The third S° level of four bosons on a centre of charge 18, by projecting the repulsion

Four identical spinless bosons of unit mass and charge −1 move around a fixed charge Z = 18. In the continuum and in atomic units, H = Σᵢ(pᵢ²/2 − 18/rᵢ) + Σᵢ<ⱼ 1/rᵢⱼ. The sector S° has L = 0 and odd parity, with multiplets at E₁ ≤ E₂ ≤ …. Enclose E₃.

Bounds and ranges are rounded outwards (lower ends down, upper ends up), with the blocks' levels rounded down. The shares kept and each step's gap come from the printed numbers.

Without repulsion the orbitals lie at −162/n², and S° begins with 1s2p3p4p and 1s2p3d4d at −230.625; 1s2p3p5p and 1s2p3d5d at −226.98. So E₃ ≥ −226.98. As Z → ∞ the third level becomes 95.5% 1s2p3p5p and 4.5% 1s2p3d5d. The hydrogenic Slater integrals of 1s2p3p5p, in units of Z, are F⁰ = 59/243, G¹ = 112/2187 for 1s2p; F⁰ = 1783/16384, G¹ = 891/65536 for 1s3p; F⁰ = 0.03949, G¹ = 0.002787 for 1s5p; F⁰ = 36697/390625, F² = 2022/78125, G⁰ = 96768/9765625, G² = 110592/9765625 for 2p3p; F⁰ = 0.03648, F² = 0.004795, G⁰ = 0.001446, G² = 0.001906 for 2p5p; F⁰ = 0.03256, F² = 0.007868, G⁰ = 0.001575, G² = 0.002081 for 3p5p.

For a projector P on pair functions, Cauchy–Schwarz gives 1/r₁₂ ≥ P(P r₁₂ P)⁻¹P (Bazley). With a single function this replaces ⟨1/r₁₂⟩ by 1/⟨r₁₂⟩. At Z = 18 the six pairs of 1s2p3p5p S° are:
pair | number | ⟨1/r₁₂⟩ | ⟨r₁₂⟩ | share kept
1s2p P° | 1 | F⁰ + G¹/3 = 4.678 | 0.2838 | 75%
1s3p P° | 1 | F⁰ + G¹/3 = 2.040 | 0.6990 | 70%
1s5p P° | 1 | F⁰ + G¹/3 = 0.7275 | 2.030 | 68%
2p3p Pᵉ | 1 | F⁰ − F²/5 − G⁰ + G²/5 = 1.460 | 0.7661 | 89%
2p5p Pᵉ | 1 | F⁰ − F²/5 − G⁰ + G²/5 = 0.6202 | 2.053 | 79%
3p5p Pᵉ | 1 | F⁰ − F²/5 − G⁰ + G²/5 = 0.5369 | 2.165 | 86%
Summed over pairs, that keeps 7.70 of a repulsion of 10.1. With 1s2p3d5d mixed in, the first-order repulsion is 0.55824Z = 10.0.

Let P cover all pairs from 1s, 2p–5p, 3d–5d, so that a boson outside this set feels no repulsion. Lower all omitted orbitals of each l to the first of them, written for instance ≥4f (Fox). This comparison Hamiltonian splits into blocks. The inner block, with all four in the set, has 112 states, starting at −221.478, −220.869 and −218.633. The others have infinitely degenerate levels. Here are the lowest few, one for each symmetry of the core, which is named by its largest component:
1s2p P° + ≥4f, ≥4f: −198.721 − 162/16 − 162/16 ≥ −218.971
1s2p3p Pᵉ + ≥6p: −213.744 − 162/36 ≥ −218.244
1s2p3d D° + ≥6d: −213.394 − 162/36 ≥ −217.894
1s3d4d Fᵉ + ≥4f: −186.599 − 162/16 ≥ −196.724
The first undercuts −218.633, so E₃ ≥ −218.971.

Next we add hydrogenic shells or compact orbitals r^(l+j) exp(−14.4r), j = 0, 1, …, whose one-boson levels are also replaced by lower bounds. Compact (1,1) means one s and one p in all. At each step E₃ lies above the lesser of the two block columns, and below full CI in the same orbitals, all verified in interval arithmetic. Gaps are relative to 9.612, the best CI energy's rise above −226.98, and times leave out the integrals and the other moves.
step | added | states | inner block's third level | lowest other block | CI | gap | seconds | other moves tried, and their gaps
1 | 1s, 2p–5p, 3d–5d | 112 | −218.633 | P° + ≥4f, ≥4f at −218.971 | −216.858 | 22% | 0.08 | –
2 | compact (1,1) | 215 | −217.984 | P° + ≥4f, ≥4f at −218.541 | −216.978 | 16% | 0.06 | 4f: 18%
3 | 4f | 330 | −217.984 | Pᵉ + ≥6p at −217.614 | −216.978 | 10% | 0.1 | compact (2,2,1): 14%
4 | compact (2,2,1) | 822 | −217.699 | Pᵉ + ≥6p at −217.365 | −217.073 | 6.5% | 0.2 | 6p, 6d: 6.8%
5 | 6p, 6d | 1620 | −217.653 | Pᵉ + ≥7p at −216.168 | −217.321 | 3.5% | 0.2 | compact (3,3,2,1): 4.8%; 5f: 6.5%
6 | compact (3,3,2,1) | 3908 | −217.557 | Pᵉ + ≥7p at −216.094 | −217.342 | 2.2% | 0.3 | 7p, 7d: 3.1%; 5f: 3.5%
7 | compact (5,4,3,2) | 8456 | −217.505 | Pᵉ + ≥7p at −216.055 | −217.355 | 1.6% | 0.6 | 7p, 7d: 2.0%; 5f: 2.2%
8 | compact (7,6,5,4,3) | 38861 | −217.455 | Pᵉ + ≥7p at −216.018 | −217.368 | 0.91% | 7.2 | 7p, 7d: 1.4%; 5f: 1.6%
Step 3 moves the limiting block's ≥4f to ≥5f for two bosons, worth 162(1/16 − 1/25 + 1/16 − 1/25) = 7.29, and the bound, now set by the inner block, gains 0.557. Thus −217.455 ≤ E₃ ≤ −217.368, from step 8.

These diagnostics are uncertified, and use unrounded values. The last CI state's repulsion of 9.16 comes mainly from the pair symmetries below. The fourth column is the share that the projection misses in each step's own CI state. The last is how far the third inner level, whichever state that then is, falls if this symmetry's repulsion is dropped.
symmetry | pairs | repulsion | missed at steps 1–8 | fall
P° | 2.91 | 6.72 | 20%, 6.1%, 6.1%, 3.6%, 3.2%, 2.1%, 1.6%, 1.0% | 6.83
Pᵉ | 2.91 | 2.25 | 11%, 6.0%, 6.0%, 2.6%, 0.72%, 0.32%, 0.14%, 0.037% | 2.39
D | 0.09 | 0.103 | 14%, 14%, 14%, 3.9%, 1.7%, 0.49%, 0.26%, 0.091% | 2.24
D° | 0.09 | 0.0889 | 10%, 10%, 9.9%, 5.5%, 2.7%, 1.0%, 0.54%, 0.16% | 1.86
In all 0.072 is missed, 99% of it in P° pairs, against a last gap of 0.087. Traces aside, the CI state (in brackets, the inner block's) has 1.000 (1.000) s, 2.915 (2.919) p and 0.085 (0.081) d bosons, and in unscreened orbitals it includes 78% (79%) 1s2p3p5p, 11% (9.8%) 1s2p3p6p, 3.6% (3.5%) 1s2p3p4p and 3.6% (3.4%) 1s2p3d5d.

Only a core of unnatural parity couples with a free boson to S°. The S° continuum starts at the lowest Pᵉ level of three bosons, which a separate calculation puts in [−212.643, −212.641]. So E₃ is bound by 4.725 to 4.814. Step 8's other eigenvalues put E₁ in [−220.250, −220.172] and E₂ in [−219.835, −219.764]. With the inner block's next level in place of its third, the lower bound on E₄ first clears −217.368 at step 6, with −217.279, and reaches −217.169 at step 8, which proves E₄ − E₃ ≥ 0.199.

Beyond first order, Δ = E₃ + (1261/1800)Z² − 0.55824Z lies in [−0.524, −0.436]. Projection and CI at other charges give:
Z = 6 (1s, 2p–8p, 3d–8d, 4f–5f, 5g + 25 compact): E₃ in [−22.327, −22.312], Δ in [−0.457, −0.441]
Z = 10 (1s, 2p–6p, 3d–6d, 4f + 25 compact): E₃ in [−64.951, −64.916], Δ in [−0.478, −0.442]